Bounds along a uniform stretch of Be₂Li⁹⁺ (isosceles triangle with apex angle 120°)

Two electrons move in the continuum around fixed nuclei: Be(1) and Be(2) are each a distance R from Li, at an angle of 120°. In atomic units Ĥ = h₁ + h₂ + 1/r₁₂ + 33.2376…/R, with h = −∇²/2 − 4/r_Be(1) − 3/r_Li − 4/r_Be(2), and the last term of Ĥ is the Coulomb energy among the centres. The point group is C2v, with Be(1) at (0, 0.87, −0.14)R, Li at (0, 0, 0.36)R and Be(2) at (0, −0.87, −0.14)R. Enclose the lowest singlet and triplet at R = 0.5, 0.8 and 1.25, and the two-electron levels between those sizes.

Bounds are rounded outwards (lower ones down, upper ones up), with a²L rounded down and the tangents' coefficients up. Gaps come from the printed numbers.

Certified lower bounds on the lowest few levels of h are:

R | 1a₁ | 1b₂ | 2a₁ | 3a₁ | 1b₁
0.5 | −21.391 | −16.783 | −11.908 | −9.063 | −10.367
0.8 | −15.980 | −14.489 | −11.690 | −8.230 | −8.421
1.25 | −12.472 | −12.291 | −10.611 | −6.780 | −6.627

The electrons' repulsion is positive, so filling those levels gives a lower bound, called bare. Bazley's bound restores part of the repulsion, by the Cauchy–Schwarz inequality 1/r₁₂ ≥ (Q r₁₂ Q)⁻¹ on a set Q of orbital pairs. Correlated Gaussians give the upper bound. If that lies below Bazley's bound ρ on the next level of the same symmetry (or a later one, if several are treated together), their residual, weighted by the inverse kinetic energy, gives a third lower bound (Temple and Lehmann). The lowest singlet has no node and so is totally symmetric, while for other spins the lower bounds are taken over every symmetry and Gaussians are tried in the likeliest. The leading configurations' weights are uncertified. These first tables omit the Coulomb energy among the centres, and give in brackets the gap to the upper bound as a share of the trial function's mean electron repulsion W.

R | lowest singlet found | W | bare | Bazley | ρ | best enclosure
0.5 | ¹A₁ (1a₁)² 99% | 2.128 | −42.782 | −40.667 (5.8%) | −31.9 | [−40.5438107, −40.5437779] (0.0015%)
0.8 | ¹A₁ (1a₁)² 95%, (1b₂)² 3% | 1.345 | −31.960 | −30.516 (6.6%) | −27.528 | [−30.426745, −30.426606] (0.010%)
1.25 | ¹A₁ (1a₁)² 62%, (1b₂)² 37% | 0.529 | −24.944 | −24.277 (3.0%) | −22.944 | [−24.261019, −24.260883] (0.026%)

R | lowest triplet found | W | bare | Bazley | ρ | best enclosure
0.5 | ³B₂ 1a₁ 1b₂ over 99% | 1.374 | −38.174 | −36.798 (1.8%) | −27.389 | [−36.7729872, −36.7729589] (0.0021%)
0.8 | ³B₂ 1a₁ 1b₂ over 99% | 0.905 | −30.469 | −29.553 (6.5%) | −25.151 | [−29.4945807, −29.4945394] (0.0046%)
1.25 | ³B₂ 1a₁ 1b₂ over 99% | 0.505 | −24.763 | −24.253 (2.8%) | −22.121 | [−24.2388579, −24.2388126] (0.0090%)

R | triplet − singlet with Bazley's bounds | with the best
0.5 | [3.7457779, 3.8940411] | [3.7707907, 3.7708518]
0.8 | [0.873606, 1.0214606] | [0.9320253, 0.9322056]
1.25 | [0.007883, 0.0381874] | [0.0220251, 0.0222064]

Scaling lengths by R turns R²Ĥ into a kinetic energy plus R times a fixed potential, so for the total energy R²E is concave. At each size a, adding the centres' unrounded energy gives totals L ≤ E ≤ U. Chords of a²L bound R²E from below, and the trial function, of kinetic energy T, gives the tangent a²T + a(U − T)R from above. U is raised by 0.0001, which covers the rounding of T for R ≥ a/2.

a | singlet [L, U] | T | a²L | tangent | halfway to the next size
0.5 | [25.9313, 25.9316] | 15.9665 | 6.4828 | 3.9917 + 4.9826R | E(0.65) ∈ [16.0, 17.2]
0.8 | [11.1202, 11.1205] | 12.3117 | 7.1169 | 7.8795 − 0.9529R | E(1.025) ∈ [5.1, 6.6]
1.25 | [2.3290, 2.3294] | 14.8719 | 3.6390 | 23.2374 − 15.6781R | —

a | triplet [L, U] | T | a²L | tangent | halfway to the next size
0.5 | [29.7022, 29.7024] | 20.4850 | 7.4255 | 5.1213 + 4.6087R | E(0.65) ∈ [17.9, 19.2]
0.8 | [12.0524, 12.0526] | 15.3689 | 7.7135 | 9.8361 − 2.6530R | E(1.025) ∈ [5.4, 6.8]
1.25 | [2.3512, 2.3514] | 15.1652 | 3.6737 | 23.6957 − 16.0172R | —